49 particles with the Riesz repulsion 1/r⁶ in a periodic 2D cell

49 identical classical particles lie in a periodic cell of area 49, which is a 60° rhombus. They and their images interact by v(r) = 1/r⁶. Enclose e₀, the least value of the energy per particle e.

Bounds, including the one on the difference from the infinite crystal, are rounded outwards (lower ones down, upper ones up). Gaps come from the printed bounds.

The edges are 7.522, 7.522, and the wave exp(2πik·x) with indices (n₁ n₂) has k² = q/42.435, where q = n₁² + n₂² − n₁n₂. Take Ewald's split v = s + w with s = ∫ exp(−τr²) τ² dτ/Γ(3) over τ > π, and let a hat denote the Fourier transform. Then e = b + ½ Σ s(r) + ½ Σ m ŵ(k). The first sum is over a particle's partners and images, averaged over particles, and the second over k ≠ 0, with m = |Σ exp(2πik·x)|²/2401. The constant is b = [ŵ(0) − w(0)]/2 = 1.2919282. Both sums are nonnegative, so e₀ ≥ 1.291.

A Bravais lattice fits if its reciprocal basis has integer indices with determinant ±49. The best found are:
basis | q | first three r (partners) | ½ Σ s | ½ Σ m ŵ | e, at most
(3 8) (8 5) | 49, 49 | 1.075 (6), 1.861 (6), 2.149 (6) | 0.580554 | 0.198146 | 2.070629
(1 7) (7 0) | 43, 49 | 1.007 (2), 1.075 (2), 1.159 (2) | 0.6478 | 0.2107 | 2.1505
(5 7) (7 0) | 39, 49 | 0.959 (2), 1.075 (2), 1.257 (2) | 0.8051 | 0.2391 | 2.337
(4 7) (7 0) | 37, 49 | 0.934 (2), 1.075 (2), 1.364 (2) | 0.938 | 0.262 | 2.492
None of 304 numerical descents beats the first.

Following Delsarte and Yudin, move a function g(x) = Σ g_k cos(2πk·x)/49 from the first sum to the second. Both stay nonnegative if g lies below s summed over images and g_k ≥ −ŵ(k), and the bound rises by [g₀ − g(0)]/2. Linear programs find g, and Taylor bounds on boxes prove the inequality. Gaps are relative to the 0.779 between b and the upper bound. Unused waves have g_k = 0, so their ½ Σ m ŵ is dropped, which is listed for the best trial on the same scale. The relaxed (dual) optimum can give an unused wave an impossible m ≤ −0.002, and the first with k² < 5.5 is named.
q up to | waves | lower bound | gap | dropped | violated | seconds
13 | 54 | 1.399 | 86% | 25% | m(4 4) = −0.37 | 0.2
28 | 108 | 1.735 | 43% | 25% | m(6 5) = −0.29 | 0.3
43 | 162 | 1.856 | 28% | 25% | m(9 6) = −0.052 | 0.2
93 | 348 | 2.06235 | 1.1% | under 0.1% | m(11 8) = −0.18 | 0.6 (second of two passes)
139 | 510 | 2.070560 | 0.0089% | under 0.1% | m(17 11) = −0.0034 | 2.4 (second of two passes)
211 | 768 | no gain | – | under 0.1% | – | 1.9
So 2.070560 ≤ e₀ ≤ 2.070629. The smallest gaps also reflect the solver's tolerance, which tightens from row to row.

Some waves of the best certificate, with m averaged over those related by symmetry (uncertified; 0 means zero within the solvers' tolerance):
indices | number | q | k | ŵ | ŵ + g_k | m, relaxed | m, trial
(1 1) | 6 | 1 | 0.154 | 6.75 | 11.2 | 0 | 0
(2 1) | 6 | 3 | 0.266 | 5.26 | 9.00 | 0 | 0
(2 2) | 6 | 4 | 0.307 | 4.68 | 8.10 | 0 | 0
(5 5) | 6 | 25 | 0.768 | 0.563 | 0.743 | 0 | 0
(6 3) | 6 | 27 | 0.798 | 0.468 | 0.560 | 0 | 0
(6 4) | 12 | 28 | 0.812 | 0.427 | 0.484 | 0 | 0
(6 5) | 12 | 31 | 0.855 | 0.324 | 0.305 | 0 | 0
(6 6) | 6 | 36 | 0.921 | 0.207 | 0.124 | 0 | 0
(7 4) | 12 | 37 | 0.934 | 0.189 | 0.0995 | 0 | 0
(7 5) | 12 | 39 | 0.959 | 0.158 | 0.062 | 0 | 0
(7 6) | 12 | 43 | 1.007 | 0.111 | 0.019 | 0 | 0
(8 4) | 6 | 48 | 1.064 | 0.0720 | 2.0×10⁻⁶ | 0 | 0
(7 7) | 6 | 49 | 1.075 | 0.0660 | 0 | 0.90 | 0
(8 5) | 12 | 49 | 1.075 | 0.0660 | 0 | 0.052 | 0.50
(8 6) | 12 | 52 | 1.107 | 0.0510 | 6.3×10⁻⁶ | 0 | 0
(8 7) | 12 | 57 | 1.159 | 0.0332 | 0.0082 | 0 | 0
(9 5) | 12 | 61 | 1.199 | 0.0236 | 0.016 | 0 | 0
(9 6) | 12 | 63 | 1.218 | 0.0199 | 0.021 | 0 | 0
(8 8) | 6 | 64 | 1.228 | 0.0183 | 0.022 | 0 | 0
(9 7) | 12 | 67 | 1.257 | 0.0142 | 0.027 | 0 | 0

The infinite triangular crystal has e = 2.0706283. The trial matches that, and nothing in this cell is more than 6.9×10⁻⁵ lower.